Glauber dynamics of the three-state Potts model on the anisotropic honeycomb lattice

Every site of the anisotropic honeycomb lattice (each site has 2 zigzag bonds and 1 vertical bond) has a colour a, b or c. A configuration's weight has a factor 1/3 per zigzag bond with equal colours and 4/3 per vertical bond with equal colours. At rate 1 each site is redrawn given the rest. Bound the generator's least nonzero decay rate Δ, for all large periodic systems whose sides are multiples of 6 cells.

All bounds and ranges are rounded outwards (lower limits down, upper ones up). The percentage width comes from the printed bounds.

Dobrushin's bound. A one-site difference between two coupled copies heals at rate 1. It spreads to a neighbour no faster than its influence, the total variation by which it changes that neighbour's law. So Δ ≥ 1 − Σ influence. Throughout, outside neighbours are treated as independent, even if shared or adjacent, which only adds cases. A site's law, as one neighbour (the partner) changes, with one row for each value of its odds, up to symmetry:
other neighbours | odds a:b:c without the partner | odds if the partner is a, b, c | influence
zigzag bond:
zigzag a, vertical b | 1:4:3 | 1:12:9, 3:4:9, 1:4:1 | 5/12
zigzag a, vertical a | 4:9:9 | 4:27:27, 4:3:9, 4:9:3 | 3/8
vertical bond:
zigzag ab | 1:1:3 | 4:3:9, 3:4:9, 1:1:4 | 5/48
zigzag aa | 1:9:9 | 4:27:27, 1:12:9, 1:9:12 | 3/22
Here 1 − (2·5/12 + 1·3/22) gives Δ ≥ 1/33.

Pairs. Minus the generator is a sum H of projectors hₓ = 1 − (conditional average over site x), which commute unless adjacent, so H² ≥ H + Σ{h,h′} over bonds. Also {h,h′} ≥ −c(h + h′), with c the two sites' maximal correlation given the rest. The largest distinct values:
bond | their odds without each other | joint weights | c²
zigzag | 4:9:9, 4:9:9 | [[16,108,108], [108,81,243], [108,243,81]] | 9/64
zigzag | 4:9:9, 1:4:3 | [[4,48,36], [27,36,81], [27,108,27]] | 0.15258
zigzag | 1:4:3, 1:4:3 | [[1,12,9], [12,16,36], [9,36,9]] | 0.16635
zigzag | 1:4:3, 1:3:4 | [[1,9,12], [12,12,48], [9,27,12]] | 0.16437
vertical | 1:9:9, 1:9:9 | [[4,27,27], [27,324,243], [27,243,324]] | 9/484
vertical | 1:9:9, 1:1:3 | [[4,3,9], [27,36,81], [27,27,108]] | 0.0129
vertical | 1:9:9, 3:1:1 | [[4,1,1], [27,12,9], [27,9,12]] | 3/352
vertical | 1:1:3, 1:1:3 | [[4,3,9], [3,4,9], [9,9,36]] | 25/2304
So c ≤ 0.4079 on zigzag bonds and 3/22 on vertical bonds. Then 1 − (2·0.4079 + 1·3/22) gives Δ ≥ 0.0478.

The coefficient of h may depend on the other sites, which h leaves alone. An exact check shows {h,h′} + ah + a′h′ ≥ 0 with these a, listed by the site's odds without its partner, for partner a, b, c:
zigzag bond: 4:9:9 → 0.42, 0.37, 0.37; 9:4:9 → 0.37, 0.42, 0.37; 9:9:4 → 0.37, 0.37, 0.42; 1:4:3 → 0.38, 0.45, 0.39; 4:1:3 → 0.45, 0.38, 0.39; 3:1:4 → 0.39, 0.38, 0.45; 4:3:1 → 0.45, 0.39, 0.38; 3:4:1 → 0.39, 0.45, 0.38; 1:3:4 → 0.38, 0.39, 0.45
vertical bond: 1:9:9 → 0.07, 0.15, 0.15; 9:1:9 → 0.15, 0.07, 0.15; 3:1:1 → 0.12, 0.09, 0.09; 9:9:1 → 0.15, 0.15, 0.07; 1:1:3 → 0.09, 0.09, 0.12; 1:3:1 → 0.09, 0.12, 0.09
Over its bonds, a site's a add up, for example, to 0.37 + 0.45 + 0.09 = 0.91 amid zigzag ab, vertical a; 0.37 + 0.45 + 0.09 = 0.91 amid zigzag ab, vertical b; 0.39 + 0.39 + 0.12 = 0.9 amid zigzag ab, vertical c; 0.37 + 0.45 + 0.09 = 0.91 amid zigzag ac, vertical a; 0.39 + 0.39 + 0.12 = 0.9 amid zigzag ac, vertical b; 0.37 + 0.45 + 0.09 = 0.91 amid zigzag ac, vertical c; 0.39 + 0.39 + 0.12 = 0.9 amid zigzag bc, vertical a; 0.37 + 0.45 + 0.09 = 0.91 amid zigzag bc, vertical c. The largest possible sum is 0.91, so Δ ≥ 0.09.

Clusters. A semidefinite program shares the products in H² among the bonds and the connected sets of k sites, so that each set's Σb{h,h′} + Σah is ≥ 0 for every boundary. Then Δ ≥ 1 − Σa, summed over the sets that contain a site.
k | shapes | boundary cases | Δ ≥ (each a constant) | Δ ≥ (each a depends on the neighbours) | unknowns in the latter | seconds
2 | 2 | 66 | 0.0479 | 0.104 | 45 | 0.09
3 | 2 | 363 | 0.239 | 0.279 | 167 | 4
Without the positive products of non-neighbours, k = 3 gives 0.233.

Upper bound. Δ ≤ ⟨H²⟩/⟨H⟩ for any test function. Take Σεₓuₓ, with u = 1, 0, 0 on a, b, c and ε changing sign across zigzag bonds only. With dₓ = hₓuₓ, the ratio is 1 + 2Σ_bonds Re(ε*ε′)⟨dd′⟩/Σ_sites |ε|²⟨d²⟩. Each average lies between its extremes over all boundary conditions of a surrounding patch:
patch | ⟨d²⟩ | ⟨dd′⟩ zigzag | ⟨dd′⟩ vertical | Δ ≤
6 sites (0.02 s) | 0.149 to 0.214 | 0.0357 to 0.0622 | −0.0223 to −0.0098 | 0.621
10 sites (0.05 s) | 0.163 to 0.2 | 0.039 to 0.0564 | −0.0188 to −0.0111 | 0.555
12 sites (0.2 s) | 0.166 to 0.197 | 0.0412 to 0.0554 | −0.0174 to −0.0118 | 0.522
Per cell, the last is 1 + (−4·0.0412 − 2·0.0118)/(2·0.197). So 0.279 ≤ Δ ≤ 0.522, a width of 47% of the upper bound.